Limits on short-range order in an alloy on the maple-leaf lattice

The infinite maple-leaf lattice consists of the integer points (x, y) with x + 3y not divisible by 7, with metric R² = x² + xy + y². A fraction θ of the sites hold solute atoms (n = 1), and the rest host atoms (n = 0). Each symmetry class of pairs has a mean P = ⟨nᵢnⱼ⟩ and a Warren–Cowley parameter α = (P − θ²)/(θ − θ²).

class | R² | example | pairs per site
1 | 1 | (1,0) to (2,0) | 1
1′ | 1 | (1,0) to (0,1) | 1
1″ | 1 | (0,1) to (1,1) | 1/2
2″ | 3 | (1,0) to (0,2) | 1/2

Bound α₂″ from both sides, over all arrangements with (θ, α₁, α₁′, α₁″) = (1/3, −0.05, −0.05, 0.2), (1/4, 0.6, 0.8, 0.5), (1/2, −0.3, −0.5, 0.35), (1/4, 0.25, 0, 0.15) or (1/4, −0.25, −0.15, −0.05).

An inequality that holds in every state of a small cluster can be averaged over all the cluster's symmetry images. That makes it a linear constraint on the moments (θ, P₁, P₁′, P₁″, P₂″) in any configuration, periodic or not. Below, a, b, c, … are the values on a cluster's sites, in order, and brackets give the classes of their pairs. Coexisting domains of periodic structures attain any weighted mean of their moments.

For (1/3, −0.05, −0.05, 0.2), P = (1 + 2α)/9.
Trivially P₁ ≥ 0, so α₁ ≥ −1/2. Let I be solute atoms only where 2x − y ≡ 1, 6 mod 7 (6-site cell), with moments (1/3, 0, 0, 1/3, 1/3). Pure I attains it.
On the pair a (1,0), b (2,0) [in class 1], L₁ = ⟨b(1−a)⟩ = θ − P₁ ≥ 0.
P₁ = θ − L₁ ≤ 1/3, so α₁ ≤ 1. Let II be the pure host, with moments (0, 0, 0, 0, 0). Let III be the pure solute, with moments (1, 1, 1, 1, 1). The mixture (2/3) II + (1/3) III attains it.

Now fix α₁ = −0.05, so that P₁ = 1/10.
Trivially P₁′ ≥ 0, so α₁′ ≥ −1/2. Let IV be solute atoms only where 2x − y ≡ 3, 5, 6 mod 7 (6-site cell), with moments (1/2, 1/2, 0, 0, 0). The mixture (1/10) II + (7/10) I + (1/5) IV attains it.
On (1,0), (0,1) [in class 1′], L₂ = ⟨a(1−b)⟩ = θ − P₁′ ≥ 0.
P₁′ = θ − L₂ ≤ 1/3, so α₁′ ≤ 1. Let V be solute atoms only where x − 4y ≡ 1, 4, 5, 16, 17, 20 mod 21 (18-site cell), with moments (1/3, 0, 1/3, 0, 0). The mixture (1/5) II + (7/10) V + (1/10) III attains it.

Now fix α₁′ = −0.05, so that P₁ = 1/10 and P₁′ = 1/10.
Trivially P₁″ ≥ 0, so α₁″ ≥ −1/2. Let VI be solute atoms only where x − y ≡ 0 mod 3 (18-site cell), with moments (1/3, 0, 0, 0, 1/3). Let VII be solute atoms only at (1,−1), (−3,0), (−1,0), (1,0), (2,0), (4,0), (−1,1), (0,1), (0,2), (2,2), (1,3), (0,4), with periods (6,−2), (2,4) (24-site cell), with moments (1/2, 1/4, 1/4, 0, 1/2). The mixture (1/5) II + (2/5) VI + (2/5) VII attains it.
On (0,1), (1,1) [in class 1″], L₃ = ⟨b(1−a)⟩ = θ − P₁″ ≥ 0.
P₁″ = θ − L₃ ≤ 1/3, so α₁″ ≤ 1. Let VIII be host atoms only where 2x − y ≡ 3, 4 mod 7 (6-site cell), with moments (2/3, 1/3, 1/3, 2/3, 2/3). The mixture (3/10) II + (2/5) I + (3/10) VIII attains it.

Now fix α₁″ = 0.2, so that P₁ = 1/10, P₁′ = 1/10 and P₁″ = 7/45.
Trivially P₂″ ≥ 0, so α₂″ ≥ −1/2. Let IX be solute atoms only where x − 4y ≡ 1, 3, 4, 6, 12, 16 mod 21 (18-site cell), with moments (1/3, 0, 0, 1/3, 0). Let X be solute atoms only at (0,−1), (1,−1), (0,1), (1,1), (3,1), (5,1), (0,2), (2,2), (3,2), (0,3), (1,3), (0,4), with periods (6,−2), (2,4) (24-site cell), with moments (1/2, 1/4, 1/4, 1/2, 0). The mixture (1/9) II + (2/5) IX + (4/15) V + (2/45) X + (8/45) IV attains it.
On (1,0), (0,2) [in class 2″], L₄ = ⟨b(1−a)⟩ = θ − P₂″ ≥ 0.
P₂″ = θ − L₄ ≤ 1/3, so α₂″ ≤ 1. The mixture (1/5) II + (13/30) I + (16/45) VII + (1/90) III attains it. These bounds on α₂″ span 100% of a lone pair's range, −1/2 to 1.

For (1/4, 0.6, 0.8, 0.5), P = (1 + 3α)/16, so P₁ = 7/40, P₁′ = 17/80 and P₁″ = 5/32.
On the triangle a (1,0), b (0,1), c (0,2) [bc in class 1; ab in 1′; ac in 2″], the integer N = a−b+c has ⟨N⟩ = θ and ⟨N²⟩ = 3θ − 2P₁ − 2P₁′ + 2P₂″, so N(N−1) ≥ 0 gives L₅ = θ − P₁ − P₁′ + P₂″ ≥ 0.
P₂″ = P₁ + P₁′ + L₅ − θ ≥ 11/80, so α₂″ ≥ 2/5. The mixture (183/320) II + (63/320) V + (3/80) X + (9/160) IV + (11/80) III attains it.
On the sites of L₅, (b+c−a)(b+c−a−1) ≥ 0 gives L₆ = θ + P₁ − P₁′ − P₂″ ≥ 0.
P₂″ = θ + P₁ − P₁′ − L₆ ≤ 17/80, so α₂″ ≤ 4/5. The mixture (3/5) II + (9/320) I + (9/80) V + (9/80) VII + (47/320) III attains it. These bounds on α₂″ span 30% of a lone pair's range, −1/3 to 1. They rule out α₂″ = 0.

For (1/2, −0.3, −0.5, 0.35), P = (1 + α)/4, so P₁ = 7/40, P₁′ = 1/8 and P₁″ = 27/80.
On the sites of L₅, (a+b+c−1)(a+b+c−2) ≥ 0 gives L₇ = 1 − 3θ + P₁ + P₁′ + P₂″ ≥ 0.
P₂″ = 3θ + L₇ − 1 − P₁ − P₁′ ≥ 1/5, so α₂″ ≥ −1/5. Let XI be solute atoms only where 2x − y ≡ 1, 2, 5, 6, 10, 11 mod 14 (12-site cell), with moments (1/2, 1/6, 0, 1/3, 1/3). Let XII be solute atoms only where 2x − y ≡ 2, 4, 6 mod 7 (6-site cell), with moments (1/2, 1/6, 1/3, 0, 0). Let XIII be host atoms only where x − 4y ≡ 1, 3, 4, 6, 12, 16 mod 21 (18-site cell), with moments (2/3, 1/3, 1/3, 2/3, 1/3). The mixture (21/160) IX + (15/32) XI + (27/160) XII + (1/10) X + (21/160) XIII attains it.
On the sites of L₅, (a+b−c)(a+b−c−1) ≥ 0 gives L₈ = θ − P₁ + P₁′ − P₂″ ≥ 0.
P₂″ = θ − P₁ + P₁′ − L₈ ≤ 9/20, so α₂″ ≤ 4/5. The mixture (3/16) VI + (9/80) I + (3/10) XI + (1/10) VII + (3/10) VIII attains it. These bounds on α₂″ span 50% of a lone pair's range, −1 to 1.

For (1/4, 0.25, 0, 0.15), P = (1 + 3α)/16, so P₁ = 7/64, P₁′ = 1/16 and P₁″ = 29/320.
Trivially P₂″ ≥ 0, so α₂″ ≥ −1/3. The mixture (117/320) II + (15/64) IX + (27/160) V + (1/40) X + (33/160) IV attains it.
P₂″ = θ − P₁ + P₁′ − L₈ ≤ 13/64, so α₂″ ≤ 3/4. The mixture (27/64) II + (81/320) I + (9/40) VII + (3/32) IV + (1/160) III attains it. These bounds on α₂″ span 81% of a lone pair's range, −1/3 to 1.

For (1/4, −0.25, −0.15, −0.05), P = (1 + 3α)/16, so P₁ = 1/64, P₁′ = 11/320 and P₁″ = 17/320.
Trivially P₂″ ≥ 0, so α₂″ ≥ −1/3. Let XIV be solute atoms only where 2x − y ≡ 2, 6, 10 mod 14 (12-site cell), with moments (1/4, 0, 0, 0, 0). The mixture (19/160) II + (47/80) XIV + (51/320) IX + (33/320) V + (1/32) IV attains it.
P₂″ = θ + P₁ − P₁′ − L₆ ≤ 37/160, so α₂″ ≤ 9/10. The mixture (9/32) II + (141/320) VI + (51/320) I + (9/160) V + (1/16) VII attains it. These bounds on α₂″ span 93% of a lone pair's range, −1/3 to 1.

The searches whose results were kept took 0.01 s, with candidate clusters and inequalities already listed.